Proving Temple's hypothesis for ¹A₁, ³B₂ and ¹B₂ in Be₃¹⁰⁺ (isosceles triangle with apex angle 90°, R = 0.8 bohr)

Two electrons move in the continuum around fixed nuclei: Be(1) and Be(3) are each a distance R from Be(2), at an angle of 90°, where R = 0.8. In atomic units Ĥ = h₁ + h₂ + 1/r₁₂, with h = −∇²/2 − 4/r_Be(1) − 4/r_Be(2) − 4/r_Be(3). Energies omit the nuclear repulsion, 2·16/0.8 + 16/1.1314 ≈ 54.142. The point group is C2v, with Be(1) at (0, 0.57, −0.19), Be(2) at (0, 0, 0.38) and Be(3) at (0, −0.57, −0.19). In each of the sectors ¹A₁ (totally symmetric), ³B₂ (transforming like y) and ¹B₂, the levels are E₀ ≤ E₁ ≤ …, with each multiplet counted once. How much repulsion must a bound on E₁ keep for Temple's inequality to bound E₀?

Bounds are rounded outwards (lower ones and ρ down, upper ones up). Gaps and widths come from the printed numbers, and the gaps are rounded up.

For a normalized ψ of K symmetrized correlated Gaussians, λ = ⟨Ĥ⟩ is an upper bound and r = (Ĥ − λ)ψ is the residual. If λ < ρ ≤ E₁, then (Ĥ − E₀)(Ĥ − ρ) ≥ 0, which gives Temple's E₀ ≥ λ − ‖r‖²/(ρ − λ). Even with half its kinetic energy, h is certified to stay above −29. So with T the electrons' kinetic energy and any s > 0, Ĥ + c ≥ (T + s)/2 for c = 58 + s/2. Dividing the product by Ĥ + c discounts the residual's short wavelengths, and gives the weighted bound E₀ ≥ λ − μ(ρ + c)/(ρ − λ) for a certified μ ≥ 2⟨r|(T + s)⁻¹|r⟩. Both norms are rounded up far enough to cover the rounding of λ.

The states of h below −3.61 are counted by the eigenvalues above 1 of its Birman–Schwinger kernel. Expanding that in 1950 Sturmians, with a bound on the rest, shows that eigenvalue number 29 is at most 0.964, so there are only 28: 12×a₁ + 7×b₂ + 6×b₁ + 3×a₂. Gaussian orbitals |i⟩ approximate those, and 2×b₁ + 4×a₁ + 3×b₂ + a₂ more, marked °, allow for correlation. Bounds on their residuals prove h ≥ Σ eᵢ|i⟩⟨i| − 3.61(1 − P), where P projects on all 38. These are the main ones used below, with their radius about the centre of charge, their mean inverse distance from each kind of centre (which shows where they sit) and their e:

orbital | √⟨r²⟩ | ⟨1/r_Be(1)⟩ | ⟨1/r_Be(2)⟩ | e
1a₁ | 0.530 | 1.76 | 3.04 | −19.138
1b₂ | 0.689 | 2.61 | 1.31 | −16.029
2a₁ | 0.660 | 2.02 | 2.69 | −14.923
3a₁ | 0.89 | 1.41 | 1.27 | −9.251
2b₂ | 0.96 | 1.23 | 1.42 | −8.273
5a₁ | 1.1 | 1.05 | 1.34 | −7.060
3b₂ | 1.4 | 1.02 | 0.82 | −6.737
6a₁ | 1.4 | 0.86 | 1.06 | −6.371
10b₂° | 1.5 | 1.78 | 1.02 | −1.080
16a₁° | 1.4 | 1.24 | 2.52 | −0.808

Without repulsion a configuration has its bare energy, the sum of its e. A state with an electron outside P is only known to lie above −19.138 − 3.61 = −22.748, a ceiling on every bound from these orbitals. Bazley's projection restores part of the repulsion: by Cauchy–Schwarz, 1/r₁₂ is at least the operator that is (Q r₁₂ Q)⁻¹ on a set Q of configurations and 0 elsewhere, so that replacement lowers every level. A bound is set either by an eigenvalue of the matrix inside Q or by something left outside. Q starts from the lowest two configurations. Each later step adds the lowest one outside if that holds the bound down, and otherwise the one that gains most at that step. The first few give a certificate: with their bare energies D on a diagonal and a rounded matrix M ≥ Q r₁₂ Q, completing squares in D + M⁻¹ − x leaves as many negative ones as there are eigenvalues below x. That is done with the exact M⁻¹ and shown rounded, without terms under 0.0005, and rounding M and x can leave it a little below the table's row for the same configurations. The conclusions use each table's last row, and not these short certificates. Each table also shows how far below λ the two bounds on E₀ fall with that ρ, rounded up.

¹A₁ has 16·17/2 (a₁⊗a₁) + 10·11/2 (b₂⊗b₂) + 8·9/2 (b₁⊗b₁) + 4·5/2 (a₂⊗a₂) = 237 configurations. With K = 256 (84 s), λ = −36.389511, ‖r‖² = 1.61, s = 10, c = 63 and μ = 1.90×10⁻⁵.

added to Q | its bare energy | ρ set by | ρ | ρ − λ | Temple gap | weighted gap
nothing |  | 1a₁ 2a₁ | −34.07 | 2.319511 | 0.695 | 0.000237
(1a₁)² | −19.138 − 19.138 = −38.276 | 1a₁ 2a₁ | −34.07 | 2.319511 | 0.695 | 0.000237
1a₁ 2a₁ | −19.138 − 14.923 = −34.061 | Q's matrix | −32.45 | 3.939511 | 0.409 | 0.000148
1a₁ 6a₁ | −19.138 − 6.371 = −25.509 | Q's matrix | −32.43 | 3.959511 | 0.407 | 0.000147
(2a₁)² | −14.923 − 14.923 = −29.846 | Q's matrix | −32.40 | 3.989511 | 0.404 | 0.000146
1a₁ 16a₁° | −19.138 − 0.808 = −19.946 | Q's matrix | −32.38 | 4.009511 | 0.402 | 0.000146
1a₁ 5a₁ | −19.138 − 7.060 = −26.198 | Q's matrix | −32.36 | 4.029511 | 0.400 | 0.000145
all 237 |  | Q's matrix | −32.19 | 4.199511 | 0.384 | 0.000140

Dropping the repulsion already gives ρ > λ. For the first three, with x = −32.424:

rows of M | rows of M⁻¹, to four decimals | diagonal of D + M⁻¹ − x
0.664  −0.130  −0.012 | 1.5692  0.3191  0.0406 | −4.2828
−0.130  0.654  −0.115 | 0.3191  1.6168  0.1386 | −0.0202
−0.012  −0.115  1.369 | 0.0406  0.1386  0.7425 | 7.6575

The quadratic form is about 7.657(v₃ + 0.005v₁ + 0.018v₂)² − 4.283(v₁ − 0.074v₂)² + 0.0010v₂². Outside Q nothing is below (1b₂)² at −32.058, so E₁ ≥ −32.424.

³B₂ has 16·10 (a₁⊗b₂) + 8·4 (b₁⊗a₂) = 192 configurations. With K = 256 (87 s), λ = −34.0117968, ‖r‖² = 1.57, s = 10, c = 63 and μ = 1.24×10⁻⁵.

added to Q | its bare energy | ρ set by | ρ | ρ − λ | Temple gap | weighted gap
nothing |  | 1b₂ 2a₁ | −30.952 | 3.0597968 | 0.514 | 0.0001299
1a₁ 1b₂ | −19.138 − 16.029 = −35.167 | 1b₂ 2a₁ | −30.952 | 3.0597968 | 0.514 | 0.0001299
1b₂ 2a₁ | −16.029 − 14.923 = −30.952 | Q's matrix | −29.980 | 4.0317968 | 0.390 | 0.0001016
2a₁ 3b₂ | −14.923 − 6.737 = −21.660 | Q's matrix | −29.967 | 4.0447968 | 0.389 | 0.0001013
2a₁ 2b₂ | −14.923 − 8.273 = −23.196 | Q's matrix | −29.958 | 4.0537968 | 0.388 | 0.0001011
1b₂ 6a₁ | −16.029 − 6.371 = −22.400 | Q's matrix | −29.952 | 4.0597968 | 0.387 | 0.0001010
2a₁ 10b₂° | −14.923 − 1.080 = −16.003 | Q's matrix | −29.947 | 4.0647968 | 0.387 | 0.0001009
all 192 |  | Q's matrix | −29.897 | 4.1147968 | 0.382 | 0.0000998

Dropping the repulsion already gives ρ > λ. For the first three, with x = −29.969:

rows of M | rows of M⁻¹, to four decimals | diagonal of D + M⁻¹ − x
0.967  −0.122  −0.024 | 1.0508  0.1263  0.0297 | −4.1472
−0.122  1.049  −0.144 | 0.1263  0.9815  0.0987 | −0.0015
−0.024  −0.144  1.462 | 0.0297  0.0987  0.6942 | 9.0032

The quadratic form is about 9.003(v₃ + 0.003v₁ + 0.011v₂)² − 4.147(v₁ − 0.030v₂)² + 0.0013v₂². Outside Q nothing is below 1a₁ 2b₂ at −27.411, so E₁ ≥ −29.969, against the table's −29.967.

¹B₂ has 16·10 (a₁⊗b₂) + 8·4 (b₁⊗a₂) = 192 configurations. With K = 256 (83 s), λ = −33.358626, ‖r‖² = 1.45, s = 10, c = 63 and μ = 1.51×10⁻⁵.

added to Q | its bare energy | ρ set by | ρ | ρ − λ | Temple gap | weighted gap
nothing |  | 1b₂ 2a₁ | −30.952 | 2.406626 | 0.603 | 0.000202
1a₁ 1b₂ | −19.138 − 16.029 = −35.167 | 1b₂ 2a₁ | −30.952 | 2.406626 | 0.603 | 0.000202
1b₂ 2a₁ | −16.029 − 14.923 = −30.952 | Q's matrix | −29.396 | 3.962626 | 0.366 | 0.000129
1b₂ 3a₁ | −16.029 − 9.251 = −25.280 | Q's matrix | −29.370 | 3.988626 | 0.364 | 0.000128
1a₁ 2b₂ | −19.138 − 8.273 = −27.411 | Q's matrix | −29.351 | 4.007626 | 0.362 | 0.000127
1b₂ 6a₁ | −16.029 − 6.371 = −22.400 | Q's matrix | −29.339 | 4.019626 | 0.361 | 0.000127
2a₁ 2b₂ | −14.923 − 8.273 = −23.196 | Q's matrix | −29.329 | 4.029626 | 0.360 | 0.000127
all 192 |  | Q's matrix | −29.119 | 4.239626 | 0.343 | 0.000121

Dropping the repulsion already gives ρ > λ. For the first three, with x = −29.372:

rows of M | rows of M⁻¹, to four decimals | diagonal of D + M⁻¹ − x
0.683  −0.182  −0.020 | 1.5777  0.4173  0.0793 | −4.2173
−0.182  0.708  −0.105 | 0.4173  1.5463  0.1795 | −0.0337
−0.020  −0.105  0.951 | 0.0793  0.1795  1.0730 | 5.1650

The quadratic form is about 5.165(v₃ + 0.015v₁ + 0.035v₂)² − 4.219(v₁ − 0.098v₂)² + 0.0008v₂². Outside Q nothing is below 1a₁ 2b₂ at −27.411, so E₁ ≥ −29.372, against the table's −29.370.

Below, E₀ is enclosed by λ and the smallest gap. Separate Ritz calculations bound E₁ from above. The width of E₀'s enclosure is given relative to the ionization energy (the ion's ground energy, from a separate trial function, less this level's upper bound: −19.132 + 36.389 = 17.257 for ¹A₁, −19.132 + 34.011 = 14.879 for ³B₂, −19.132 + 33.358 = 14.226 for ¹B₂).

sector | leading configurations of E₀ → E₁ (uncertified) | E₀ | width | E₁ | E₁ − E₀
¹A₁ | (1a₁)² (98%) → 1a₁ 2a₁ (88%) | [−36.389651, −36.389511] | 0.00081% | [−32.19, −32.023] | [4.199, 4.367]
³B₂ | 1a₁ 1b₂ (over 99%) → 1b₂ 2a₁ (over 99%) | [−34.0118966, −34.0117968] | 0.00067% | [−29.897, −29.867] | [4.114, 4.145]
¹B₂ | 1a₁ 1b₂ (97%) → 1b₂ 2a₁ (96%) | [−33.358747, −33.358626] | 0.00085% | [−29.119, −28.924] | [4.239, 4.435]

The lowest triplet is ³B₂, as the same methods give ³A₁ ≥ −32.827, ³B₁ ≥ −28.159 and ³A₂ ≥ −25.485.